Nine spin-polarized electrons on Haldane's sphere at 2l = 16 with softened Coulomb repulsion in the n = 2 level

N = 9 spin-polarized electrons share the 17 orbitals of one Landau level on a sphere, a finite shell with l = 8. That is the value 2l = (5/3) N + 1 of Jain's ν = 3/5 state. With n_m the number of pairs of angular momentum 2l − m (m odd), and Haldane's pseudopotentials V_m as coefficients,
H = 0.3147 n₁ + 0.2894 n₃ + 0.2681 n₅ + 0.25 n₇ + 0.2363 n₉ + 0.2266 n₁₁ + 0.2203 n₁₃ + 0.217 n₁₅.
These are the rounded values for 1/√(r² + 4) (in units of e²/εℓ) in the n = 2 Landau level, with r the chord in magnetic lengths ℓ and radius √6. There is no neutralizing background. Bound the ground-state energy E.

Bounds are rounded outwards (lower ones down, upper ones up), and the certificate's constant down. Gaps come from the printed numbers, and the shares of the excess are rounded to sum to 100%.

The 8 numbers n_m ≥ 0 sum to 36. Spread evenly over the pair states they give 9.7189, the mean energy of all 24,310 states. The occupations 11100000011111100 of the L_z orbitals give E ≤ 9.6080. An unrestricted determinant (0.2 s) gives E ≤ 9.6028. The best vector in 910 occupation states (70 ms) gives E ≤ 9.5764. Gaps to the best upper bound are given as shares of the 0.1425 gained below that mean.

Minimizing ⟨H⟩ over mean n_m, under conditions that every state obeys, bounds E from below. The rank-k density multipole has the square G_k = 9 + 2 Σ R_k(m) n_m ≥ 0, where the 6j symbol in R_k(m) = 17(−1)^m{8 8 16−m; 8 8 k} makes it a polynomial in x = (16 − m)(17 − m)/144 − 1: R₁ = x, R₂ = (144 x² + x − 48)/95. The eight holes form h_m = n_m − (1/17) w_m ≥ 0 pairs in a channel of w_m states, so n₁ ≥ 31/17, n₃ ≥ 27/17, n₅ ≥ 23/17 and so on.
With G₁ alone, the minimum 9.5550 has n₃ = 324/23 and n₇ = 504/23, where R₁ ≈ 0.264, −0.375 and G₁ = 0. Dually, with rounded multipliers, every V_m ≥ 0.2731 + 0.0617 R₁, and Σ R_k n_m ≥ −4.5, so E ≥ 36·0.2731 − 4.5·0.0617 ≥ 9.5539.
With G₁ and G₂ alone, the minimum 9.5634 has n₁ ≈ 9.67, n₇ ≈ 21.77 and n₉ ≈ 4.56, where R₂ ≈ 0.175, −0.296, 0.054 and G₁ = G₂ = 0. Dually, again with rounded multipliers, every V_m ≥ 0.2735 + 0.0612 R₁ + 0.0021 R₂, so E ≥ 36·0.2735 − 4.5·0.0633 ≥ 9.5611.
With G₁, …, G₄ alone, the minimum 9.5654 has n₁ ≈ 9.47, n₇ ≈ 24.78, n₉ ≈ 0.555 and n₁₅ ≈ 1.20, where R₄ ≈ −0.456, −0.039, −0.420, 0.861 and G₁ = G₂ = G₄ = 0.
With G₁, …, G₅ alone, the minimum 9.5696 has n₁ ≈ 6.66, n₃ ≈ 6.49, n₇ ≈ 17.86, n₁₁ ≈ 4.94 and n₁₃ ≈ 0.0517, where R₅ ≈ −0.456, 0.371, −0.336, 0.431, −0.039 and G₁ = G₂ = G₄ = G₅ = 0.
Each row gives the bound, and the multipole that its minimum violates most, both from unrounded n_m.
conditions | E ≥ | gap | worst multipole | time
G_k, k ≤ 1 | 9.5550 | 15% | G₂ = −15 | <1 ms
G_k, k ≤ 2 | 9.5634 | 9.1% | G₅ = −13 | <1 ms
G_k, k ≤ 3 | 9.5634 | 9.1% | G₅ = −13 | <1 ms
G_k, k ≤ 4 | 9.5654 | 7.7% | G₅ = −18 | <1 ms
G_k, k ≤ 5 | 9.5696 | 4.8% | G₈ = −6.0 | <1 ms
G_k, k ≤ 6 | 9.5696 | 4.8% | G₈ = −6.0 | <1 ms
G_k, k ≤ 8 | 9.5700 | 4.5% | G₁₄ = −2.1 | <1 ms
G_k, k ≤ 10 | 9.5700 | 4.5% | G₁₄ = −2.1 | 1 ms
G_k, k ≤ 12 | 9.5700 | 4.5% | G₁₄ = −2.1 | 2 ms
G_k, k ≤ 16 | 9.5701 | 4.4% | all ≥ 0 | 2 ms
all G_k, holes | 9.5704 | 4.2% | all ≥ 0 | 3 ms
Onsager's choice, subtracting the potential's own multipole expansion, gives 9.5618 (gap 10%).

A rounded certificate for the full linear program subtracts
0.03054 G₁ + 0.00068 G₂ + 0.00012 G₄ + 0.00008 G₈ + 0.00075 G₁₃ + 0.00196 h₁₃ + 0.0014 h₁₅
from H, leaving the constant −0.288476 and pair energies ≥ 0.273845. So E ≥ 36·0.273845 − 0.288476 ≥ 9.5699. The best trial state's excess of 0.0065 over that sits, by unrounded values, in G₁₃ (29%), h₁₃ (28%), G₂ (17%), G₄ (8%), G₈ (6%) and h₁₅ (4%), with the other 8% in smaller terms. The unrounded certificate, which isn't printed, proves the stronger 9.5704.

For cubic O, O†O + OO† has no three-body part, so it constrains the n_m too. Its positivity for O = a†a†a† (T1: 19 blocks up to 3×3, 30 ms) gives 9.5734 (gap 2.1%). Adding O = a†a†a (T2: 23 blocks up to 8×8, 70 ms) gives 9.5752 (gap 0.84%). In all, 9.5752 ≤ E ≤ 9.5764, with the lower bound from the run with T2, whose own certificate isn't printed.

The mean n_m at each optimum, and the structure factor from all the unrounded n_m (uncertified):
m | x | spread evenly | linear program | + T1, T2 | best trial
1 | 0.67 | 8.21 | 6.68 | 6.76 | 6.57
3 | 0.26 | 7.15 | 5.87 | 5.30 | 5.58
5 | −0.08 | 6.09 | 2.75 | 5.84 | 6.53
7 | −0.38 | 5.03 | 12.66 | 9.00 | 7.83
9 | −0.61 | 3.97 | 5.14 | 4.82 | 4.90
11 | −0.79 | 2.91 | 2.31 | 2.74 | 2.87
13 | −0.92 | 1.85 | 0.41 | 1.21 | 1.34
15 | −0.99 | 0.79 | 0.18 | 0.33 | 0.38
G_k/9 for k = 1, …, 12, linear program: 0, 0, 1.74, 0, 0.16, 1.25, 0.75, 0, 0.40, 1.21, 0.95, 0.25.
+ T1, T2: 0.00, 0.16, 1.35, 0.35, 0.30, 0.75, 0.73, 0.44, 0.59, 0.82, 0.65, 0.32.
Best trial: 0.00, 0.17, 1.22, 0.45, 0.42, 0.66, 0.69, 0.54, 0.61, 0.69, 0.56, 0.36.

Adding ⟨H⟩ ≤ 9.5764 and extremizing each quantity proves that every ground state has 5.30 ≤ ⟨n₁⟩ ≤ 7.33, 3.70 ≤ ⟨n₃⟩ ≤ 8.62, 8.49 ≤ ⟨G₃⟩ ≤ 12.58 and G₁ ≤ 0.0383. As L(L + 1) = 72 G₁, its angular momentum is L ≤ 1, out of a possible 36.